Ground-state energy of soft matter in 4 dimensions with the double-Gaussian potential exp(−r²) − 0.25 exp(−3r²)

Identical classical particles lie in 4 dimensions at mean density 1, with the pair energy v(r) = exp(−r²) − 0.25 exp(−3r²). They may coincide. Bound e₀, the infimum of the energy per particle e over all periodic configurations, with any cell and any number of particles in it.

Bounds are rounded outwards (lower ones down, upper ones up). Unless stated otherwise, gaps come from the printed bounds, and shares of the gap are rounded so that they add up.

Poisson summation gives, for any smooth and rapidly falling radial h,
e = [ĥ(0) − h(0)]/2 + ½ Σ n (v − h)(r) + ½ Σ m ĥ(k),
where n is the mean number of partners at distance r, m ≥ 0 is the Bragg intensity at |k| > 0 (1 for each reciprocal vector of a lattice), and transforms use exp(−2πik·x). The first term is Cohn and Kumar's bound if h ≤ v and ĥ ≥ 0. Numerically v̂(0) = 9.5954, and v̂ dips to −0.018 at k = 0.85, so h = v isn't allowed. The D₄ crystal has its first Bragg shell at 1.189, and putting that at the dip would take (1.189/0.85)⁴ = 3.8 particles per site.

The best trial crystal from a wider scan, and four of its rivals, with each pair on a site costing v(0) = 0.75. Both v and e use the unrounded r, and e covers all shells, with the tail bounded.
crystal | per site | first three r (n) on other sites | v(r) | e, at most
D₄ | 5 | 1.778 (120), 2.515 (120), 3.08 (480) | 0.0423, 0.00179, 7.58×10⁻⁵ | 4.1646
D₄ | 4 | 1.682 (96), 2.378 (96), 2.913 (384) | 0.0591, 0.00349, 0.000206 | 4.1678
A₄* | 4 | 1.547 (40), 1.894 (80), 2.446 (80) | 0.0912, 0.0276, 0.00253 | 4.1903
A₄* | 5 | 1.636 (50), 2.003 (100), 2.586 (100) | 0.0688, 0.0181, 0.00125 | 4.2033
A₄ | 4 | 1.636 (80), 2.313 (120), 2.833 (240) | 0.0688, 0.00475, 0.000327 | 4.2054

A certificate of degree 3. With x = 0.4πr² and y = πk²/0.4, the transform takes x, x², x³ times e⁻ˣ to 2 − y, 6 − 6y + y², 24 − 36y + 12y² − y³ times 0.4^(−2) e⁻ʸ. So
h = (0.7498 + 0.238x + 0.04609x² − 0.00278x³) e⁻ˣ has
ĥ = 0.4^(−2) (1.43562 − 0.41446y + 0.01273y² + 0.00278y³) e⁻ʸ.
Interval arithmetic proves h ≤ v and ĥ ≥ 0. It's nearly tight at r = 0 (v = 0.7500, h = 0.7498), r = 1.81 (v = 0.03776, h = 0.03775) and k = 0.85 (ĥ = 3.5×10⁻⁵). With ĥ(0) = 8.9726 it gives e₀ ≥ 4.111.

Higher degrees, verified in the same way, with the best of five widths. Gaps are relative to the correlation energy, 0.6331, by which the upper bound undercuts the 4.7977 of uncorrelated particles. The shells (uncertified) are the first with a weight over 0.001 in the relaxed optimum, the cheapest n, m ≥ 0 that obey Poisson's formula to that degree. No configuration need have them.
degree | x/πr² | r (n) | k (m) | lower bound | gap | seconds (for that width)
3 | 0.4 | 0 (3.58), 1.811 (147) | 0.85 (34) | 4.1129 | 8.2% | 0.03
7 | 0.4 | 0 (3.67), 1.776 (127), 2.874 (508) | 0.822 (27.3), 1.356 (145) | 4.1450 | 3.1% | 0.05
15 | 0.6 | 0 (3.68), 1.771 (124), 2.788 (369) | 0.819 (26.5), 1.289 (78) | 4.1488 | 2.5% | 0.09
27 | 0.6 | 0 (3.68), 1.771 (124), 2.782 (355) | 0.818 (26.4), 1.285 (75.8) | 4.1489 | 2.5% | 0.2
41 | 1 | 0 (3.68), 1.771 (124), 2.781 (355) | 0.818 (26.4), 1.285 (75.7) | 4.1489 | 2.5% | 0.3
So 4.1489 ≤ e₀ ≤ 4.1646.

The gap, from unrounded values, shell by shell in the best trial state:
shell | n or m | share of gap
r = 0 | 4 | under 0.1%
r = 1.778 | 120 | 0.3%
r = 2.515 | 120 | 18.9%
k = 0.795 | 24 | 27.8%
k = 1.125 | 24 | 42.9%
k = 1.377 | 96 | 4.9%
Farther shells supply 5.2%.

The last h also proves e₀ ≥ 4.5239ρ − 0.375 at every density ρ. If no two particles are closer than r₀, h ≤ v is only needed beyond it, and degree 41 gives e ≥ 4.1508 for r₀ = 0.05, e ≥ 4.1562 for r₀ = 0.1 and e ≥ 4.1770 for r₀ = 0.2. So no configuration that keeps all particles 0.2 apart can reach e₀.